Ground-state bootstrap of two planar rotors with ferromagnetic coupling

The angles φⱼ have period 2π, and nⱼ = −i ∂/∂φⱼ has no cut-off. H = n₁² + n₂² + V, with
  V = 4 cos 2φ₁ − 4 cos(φ₁ − φ₂) + 4 cos 2φ₂.
Bound the ground energy E₀ on both sides.

Bounds are rounded outwards (lower ones down, upper ones up). Gaps and growth factors come from the printed numbers.

The ground state is invariant under (φ₁, φ₂) → (−φ₁, −φ₂), (φ₁, φ₂) → (φ₁ + π, φ₂ + π) and (φ₁, φ₂) → (φ₂, φ₁). For an angle θ, write i[H, θ] = 2κm with [θ, m] = i, and V′ = i[m, V]. The stationarity of m sin tθ is the recursion 2κt⟨m cos tθ m⟩ = ⟨V′ sin tθ⟩ − ½κt³⟨cos tθ⟩. For instance, at t = 1:
  θ = 2φ₁: κ = 4, m = 0.5n₁, V′ = −4 sin 2φ₁ + 2 sin(φ₁ − φ₂)
    ⟨m cos θ m⟩ = −0.25 − 0.25⟨cos 2φ₁⟩ + 0.125⟨cos(φ₁ + φ₂)⟩ + 0.25⟨cos 4φ₁⟩ − 0.125⟨cos(3φ₁ − φ₂)⟩
  θ = φ₁ − φ₂: κ = 2, m = 0.5n₁ − 0.5n₂, V′ = −4 sin 2φ₁ + 4 sin(φ₁ − φ₂) + 4 sin 2φ₂
    ⟨m cos θ m⟩ = 0.5 − ⟨cos(φ₁ + φ₂)⟩ − 0.25⟨cos(φ₁ − φ₂)⟩ + 0.5⟨cos(3φ₁ − φ₂)⟩ − 0.5⟨cos(2φ₁ − 2φ₂)⟩ + 0.5⟨cos(φ₁ − 3φ₂)⟩

For a real periodic F, H is the local energy ε = (H exp F)/exp F plus a positive form in the operators ∂ⱼ − ∂ⱼF. Take
  F = −0.6 cos 2φ₁ + 0.4 cos(φ₁ − φ₂) − 0.6 cos 2φ₂
  ∂₁F = 1.2 sin 2φ₁ − 0.4 sin(φ₁ − φ₂)
  ∂₂F = 0.4 sin(φ₁ − φ₂) + 1.2 sin 2φ₂
  ε = −1.6 + 1.6 cos 2φ₁ + 0.96 cos(φ₁ + φ₂) − 3.2 cos(φ₁ − φ₂) + 1.6 cos 2φ₂ + 0.72 cos 4φ₁ − 0.48 cos(3φ₁ − φ₂) + 0.16 cos(2φ₁ − 2φ₂) − 0.48 cos(φ₁ − 3φ₂) + 0.72 cos 4φ₂
A sum of squares proves ε ≥ −7.13, so E₀ ≥ −7.13. With more harmonics,
  F = −0.73 cos 2φ₁ − 0.05 cos(φ₁ + φ₂) + 0.4 cos(φ₁ − φ₂) − 0.73 cos 2φ₂ − 0.04 cos 4φ₁ − 0.04 cos 4φ₂
  ε = −2.3197 + 0.8464 cos 2φ₁ + 1.068 cos(φ₁ + φ₂) − 3.346 cos(φ₁ − φ₂) + 0.8464 cos 2φ₂ + 0.4258 cos 4φ₁ + 0.137 cos(3φ₁ + φ₂) − 0.592 cos(3φ₁ − φ₂) + 0.0025 cos(2φ₁ + 2φ₂) + 0.16 cos(2φ₁ − 2φ₂) + 0.137 cos(φ₁ + 3φ₂) − 0.592 cos(φ₁ − 3φ₂) + 0.4258 cos 4φ₂ + 0.2336 cos 6φ₁ + 0.008 cos(5φ₁ + φ₂) − 0.064 cos(5φ₁ − φ₂) + 0.008 cos(φ₁ + 5φ₂) − 0.064 cos(φ₁ − 5φ₂) + 0.2336 cos 6φ₂ + 0.0128 cos 8φ₁ + 0.0128 cos 8φ₂
Now ε ≥ −6.55, so E₀ ≥ −6.55.

At level L, an operator O combines products of up to L of V's exponentials, and of up to L − 1 with one nⱼ. Every state has ⟨O†O⟩ ≥ 0, and the ground state is stationary and has ⟨O†[H, O]⟩ ≥ 0 too. The least and greatest ⟨H⟩ that they allow bound E₀, by exactly checked semidefinite duals. The gap is from the lower bound to the best trial energy, relative to the zero-point energy, E₀ − min V ≈ 5.80.

L | operators | lower, from ⟨O†O⟩ alone | lower | upper | gap | seconds
1 | 9 | −6.66 | −6.60 | none | 0.069 | 0.07
2 | 35 | −6.225 | −6.2083 | 0.24 | 0.0012 | 0.2
3 | 85 | −6.2044 | −6.201384 | −0.89 | 1.5×10⁻⁵ | 2

Trial states give E₀ ≤ −6.161 (a product state) and E₀ ≤ −6.201297 (all |nⱼ| ≤ 15). With constraints left out at level 2:

restriction | lower | distance from the best trial energy grows by
no exponential multiplies an nⱼ | −6.282 | ×12
only multiples of one term's angle | −6.227 | ×3.7
⟨O†[H, O]⟩ ≥ 0 only at level 1, stationarity kept | −6.223 | ×3.1
no product of two exponentials | −6.253 | ×7.4
no new operator uses 2φ₁ or 2φ₂ | −6.42 | ×31

The constraints bound other means too. The last two columns are uncertified.

mean of | certified at level 2, with ⟨H⟩ ≤ the trial energy | an optimum of ⟨O†O⟩ ≥ 0 at level 1 | product state
cos(φ₁ − φ₂) | [0.8392, 0.8445] | 0.85 | 0.83
cos 2φ₁ | [−0.6841, −0.6788] | −0.68 | −0.69
n₁² | [1.298, 1.324] | 1.10 | 1.33
n₁n₂ | [−0.169, −0.150] | −0.16 | 0 within 10⁻⁴

Second-order perturbation theory gives −8.00, which is provably too low. The harmonic approximation min V + ½Σω, with min V ≈ −12 and ω ≈ 5.66, 6.93, gives −5.705, which is provably too high.